Casimir bounds for Mn₉ as a wheel of 8 with spokes to alternate sites

Sites 1, 3, 5, 7, 9 are Mn²⁺ (s = 5/2); sites 2, 4, 6, 8 are Mn³⁺ (s = 2). H = Σ J Sᵢ·Sⱼ over 12 bonds (model values, cm⁻¹):
J = 2 on 1–2, 1–8, 2–3, 3–4, 4–5, 5–6, 6–7, 7–8
J = 1 on 1–9, 3–9, 5–9, 7–9
Bound E₀, the lowest of its 4,860,000 energies, by splitting H into solvable pieces.

Bounds, including those in the coupled state's steps, are rounded outwards (lower ones down, upper ones up). Gaps, the slack and its shares come from the printed numbers.

If H is a sum of pieces, E₀ is at least the sum of their lowest eigenvalues. S(A) sums the spins on the sites A, so S(A)² = Σ s(s+1) + 2Σ Sᵢ·Sⱼ. Two such spins of sizes a and b, coupled to c (written a ⊗ b → c), have S(A)·S(B) = [c(c+1) − a(a+1) − b(b+1)]/2. Images are under the 8 symmetries generated by (2 8)(3 7)(4 6) and (1 3)(4 8)(5 7).

Minimizing each bond, E₀ ≥ −8×2×2×(5/2 + 1) − 4×(5/2)×(5/2 + 1) = −147. That would need S₉·S(1,3,5,7) = −4×8.75 = −35, below its minimum −27.5.

A star is a site with some of its neighbours. A linear program shares the couplings among stars:
  S₁·S(2,8,9) ≥ −(5/2)×(13/2 + 1) = −18.75; likewise S₃·S(2,4,9), S₅·S(4,6,9) and S₇·S(6,8,9)
  S₂·S(1,3) ≥ −2×(5 + 1) = −12; likewise S₄·S(3,5), S₆·S(5,7) and S₈·S(1,7)
Pairs in several pieces get their full J: 2×1 = 2 on 1–2 (and pairs equivalent by symmetry). So E₀ ≥ −4×18.75 − 4×12 = −123. Bicliques such as S(1,3)·S(2,9) gain nothing.

Any state's mean energy bounds E₀ from above. A collinear state with 2, 4, 6, 8, 9 down satisfies every bond and gives −8×10 − 4×6.25 = −105. In a coupled state Sᵢ acts as gᵢS(A) (projection theorem), with g = 1 at first. Joining A to B adds the energy K times the product S(A)·S(B), where K = Σ J gᵢgⱼ over the bonds between them:
  Align S(1,3) to 5: g = 1/2.
  Align S(4,6,9) to 13/2: g = 4/13 for s = 2 and 5/13 for s = 5/2.
  S(4,6,9) with S₅, 13/2 ⊗ 5/2 → 4: product (20 − 48.75 − 8.75)/2 = −18.75, K = 2×2×(4/13) + 1×(5/13) = 21/13, energy −1575/52; g scales by (48.75 − 18.75)/20 = 3/2 and −1/2.
  S(4,5,6,9) with S₈, 4 ⊗ 2 → 6: product (42 − 20 − 6)/2 = 8, K = 0, energy 0; g scales by (20 + 8)/42 = 2/3 and 1/3.
  S(4,5,6,8,9) with S₇, 6 ⊗ 5/2 → 7/2: product (15.75 − 42 − 8.75)/2 = −17.5, K = 2×(4/13) + 2×(1/3) + 1×(5/13) = 5/3, energy −175/6; g scales by (42 − 17.5)/15.75 = 14/9 and −5/9.
  S₂ with S(4…9), 2 ⊗ 7/2 → 11/2: product (35.75 − 6 − 15.75)/2 = 7, K = 0, energy 0; g scales by (6 + 7)/35.75 = 4/11 and 7/11.
  S(1,3) with S(2,4…9), 5 ⊗ 11/2 → 1/2: product (0.75 − 30 − 35.75)/2 = −32.5, K = 2×2×(4/11)×(1/2) + 2×(98/297)×(1/2) + 2×1×(490/1287)×(1/2) + 2×(392/1287)×(1/2) = 6728/3861, energy < −56.63.
So E₀ ≤ −1575/52 − 175/6 − 56.63 < −116.08, with S = 1/2.

method | certified E₀ | relative gap to −119.63
12 bonds | ≥ −147.00 | 23%
+ 31 stars | ≥ −123.00 | 2.8%
+ 4 bicliques | ≥ −123.00 | 2.8%
+ mixtures of S(A)², S(B)², S(A)·S(B) (0.3 s) | ≥ −123.00 | 2.8%
SDP, ⟨O†O⟩ ≥ 0 for O linear in the spins (8 moments, <0.1 s) | ≥ −150.94 | 26%
SDP, O quadratic (113 moments, <0.1 s) | ≥ −119.85 | 0.18%
collinear | ≤ −105.00 | 12%
coupled | ≤ −116.08 | 3.0%
matrix-product state (80 multiplets kept, S = 1/2, 1 s) | ≤ −119.63 | 0

Uncertified ⟨Sᵢ·Sⱼ⟩, averaged over images, in the matrix-product state (coupled state in brackets): −5.81 (−5.61) on 1–2, −6.67 (−6.58) on 1–9. The last split's slack, −119.63 + 123 = 3.37, divides among its pieces by how far their means in that state (from unrounded correlations) exceed their minima:
piece | mean | minimum | share with images
S₁·S(2,8,9) | −18.29 | −18.75 | 55%
S₂·S(1,3) | −11.62 | −12 | 45%